Ground-state bootstrap of a loop of three Josephson junctions

Superconducting islands 1 and 2 and the ground, 0, are joined by the junctions 1–0, 1–2 (flux phase π/2) and 2–0. A junction of the default area, 1, has capacitance C and Josephson energy 10, in units of e²/2C. A further capacitance C joins each of 1–0 and 2–0. H = 4nᵀc⁻¹n + V, where c is the capacitance matrix in units of C, nⱼ = −i ∂/∂φⱼ counts Cooper pairs, with no cut-off, and
  V = −10 cos φ₁ − 10 cos φ₂ + 10 sin(φ₁ − φ₂).
Bound the ground energy E₀ on both sides.

Bounds, including derived ones, are rounded outwards (lower ones down, upper ones up). Gaps and growth factors come from the printed numbers, and keep two significant digits.

Here c = [3, −1; −1, 3], so the charging energy is 1.5n₁² + n₁n₂ + 1.5n₂². The ground state is invariant under (φ₁, φ₂) → (−φ₂, −φ₁). For an angle θ, write i[H, θ] = 2κm with [θ, m] = i, and V′ = i[m, V]. The stationarity of m sin tθ is the recursion 2κt⟨m cos tθ m⟩ = ⟨V′ sin tθ⟩ − ½κt³⟨cos tθ⟩. For instance, at t = 1:
  θ = φ₁: κ = 1.5, m = (3n₁ + n₂)/3, V′ = (30 sin φ₁ + 10 sin φ₂ + 20 cos(φ₁ − φ₂))/3
    ⟨m cos θ m⟩ = (60 − 9⟨cos φ₁⟩ + 40⟨sin φ₂⟩ − 60⟨cos 2φ₁⟩ − 20⟨cos(φ₁ + φ₂)⟩ + 20⟨cos(φ₁ − φ₂)⟩ + 40⟨sin(2φ₁ − φ₂)⟩)/36
  θ = φ₁ − φ₂: κ = 2, m = 0.5n₁ − 0.5n₂, V′ = 5 sin φ₁ − 5 sin φ₂ + 10 cos(φ₁ − φ₂)
    ⟨m cos θ m⟩ = 0.625⟨cos φ₁⟩ + 0.625⟨cos φ₂⟩ − 0.25⟨cos(φ₁ − φ₂)⟩ − 0.625⟨cos(2φ₁ − φ₂)⟩ − 0.625⟨cos(φ₁ − 2φ₂)⟩ + 1.25⟨sin(2φ₁ − 2φ₂)⟩

For a real periodic F, H is the local energy ε = (H exp F)/exp F plus a positive form in the operators ∂ⱼ − ∂ⱼF. Take
  F = 1.3 cos φ₁ + 1.3 cos φ₂ − 1.3 sin(φ₁ − φ₂)
  ∂₁F = −1.3 sin φ₁ − 1.3 cos(φ₁ − φ₂)
  ∂₂F = −1.3 sin φ₂ + 1.3 cos(φ₁ − φ₂)
  ε = −4.225 − 8.05 cos φ₁ + 1.69 sin φ₁ − 8.05 cos φ₂ − 1.69 sin φ₂ + 1.2675 cos 2φ₁ + 0.845 cos(φ₁ + φ₂) − 0.845 cos(φ₁ − φ₂) + 7.4 sin(φ₁ − φ₂) + 1.2675 cos 2φ₂ − 1.69 sin(2φ₁ − φ₂) − 1.69 sin(φ₁ − 2φ₂) − 1.69 cos(2φ₁ − 2φ₂)
A sum of squares proves ε ≥ −20.8, so E₀ ≥ −20.8. With more harmonics,
  F = 1.47 cos φ₁ − 0.24 sin φ₁ + 1.46 cos φ₂ + 0.24 sin φ₂ − 1.35 sin(φ₁ − φ₂) + 0.08 cos(2φ₁ − 2φ₂)
  ε = −5.153875 − 8.119 cos φ₁ + 1.611 sin φ₁ − 8.134 cos φ₂ − 1.6245 sin φ₂ + 1.577475 cos 2φ₁ − 0.5292 sin 2φ₁ + 1.1019 cos(φ₁ + φ₂) + 0.0012 sin(φ₁ + φ₂) − 1.0443 cos(φ₁ − φ₂) + 7.2196 sin(φ₁ − φ₂) + 1.5555 cos 2φ₂ + 0.5256 sin 2φ₂ − 0.5576 cos(2φ₁ − φ₂) − 2.0229 sin(2φ₁ − φ₂) − 0.5592 cos(φ₁ − 2φ₂) − 2.0094 sin(φ₁ − 2φ₂) − 1.1825 cos(2φ₁ − 2φ₂) + 0.2352 cos(3φ₁ − 2φ₂) − 0.0384 sin(3φ₁ − 2φ₂) + 0.2336 cos(2φ₁ − 3φ₂) − 0.0384 sin(2φ₁ − 3φ₂) − 0.432 sin(3φ₁ − 3φ₂) + 0.0256 cos(4φ₁ − 4φ₂)
Now ε ≥ −20.07, so E₀ ≥ −20.07.

At level L, an operator O combines products of up to L of V's exponentials, and of up to L − 1 with one nⱼ. Every state has ⟨O†O⟩ ≥ 0, and the ground state is stationary and has ⟨O†[H, O]⟩ ≥ 0 too. The least and greatest ⟨H⟩ that they allow bound E₀, by exactly checked semidefinite duals. The gap is from the lower bound to the best trial energy, relative to the zero-point energy, E₀ − min V ≈ 6.32.

L | operators | lower, from ⟨O†O⟩ alone | lower | upper | gap | seconds
1 | 9 | −19.99 | −19.96 | none | 0.048 | 0.08
2 | 33 | −19.6618 | −19.65709 | −19.21 | 1.1×10⁻⁴ | 0.4
3 | 75 | −19.65662 | −19.6563862 | −19.6537 | 9.8×10⁻⁷ | 4

Trial states give E₀ ≤ −19.07 (a product state) and E₀ ≤ −19.6563800 (all |nⱼ| ≤ 15). With constraints left out at level 2:

restriction | lower | distance from the best trial energy grows by
no exponential multiplies an nⱼ | −19.691 | ×49
⟨O†[H, O]⟩ ≥ 0 only at level 1, stationarity kept | −19.6612 | ×6.8
no product of two exponentials | −19.668 | ×16
no new operator uses φ₁ or φ₂ | −19.77 | ×160
no new operator uses φ₁ − φ₂ | −19.6589 | ×3.5

The constraints bound other means too. The last two columns are uncertified.

mean of | certified at level 2, with ⟨H⟩ ≤ the trial energy | an optimum of ⟨O†O⟩ ≥ 0 at level 1 | product state
cos φ₁ | [0.76393, 0.76402] | 0.76 | 0.78
sin(φ₁ − φ₂) | [−0.74244, −0.74229] | −0.74 | −0.67
n₁² | [1.17874, 1.17974] | 1.05 | 1.10
n₁n₂ | [−0.49127, −0.49049] | −0.44 | 0 within 10⁻⁴
cos(φ₁ − φ₂) | [0.43549, 0.43561] | 0.44 | 0.43

O = −0.8 cos φ₁ − sin φ₁ + 0.8 cos φ₂ − sin φ₂ has zero mean, ⟨O[H, O]⟩ ≤ 5.103 and ⟨O²⟩ ≥ 0.91, so E₁ − E₀ ≤ 5.608 (diagonalization gives 5.472). With a flux phase of 0 on junction 1–2 instead, level 2 and a trial state put E₀ in [−23.17908, −23.17811], lower by at least 3.52. With a flux phase of π on junction 1–2 instead, level 2 and a trial state put E₀ in [−10.486, −10.453], higher by at least 9.17. The harmonic approximation min V + ½Σω, with min V ≈ −25.981 and ω ≈ 5.89, 7.21, gives −19.431, which is provably too high.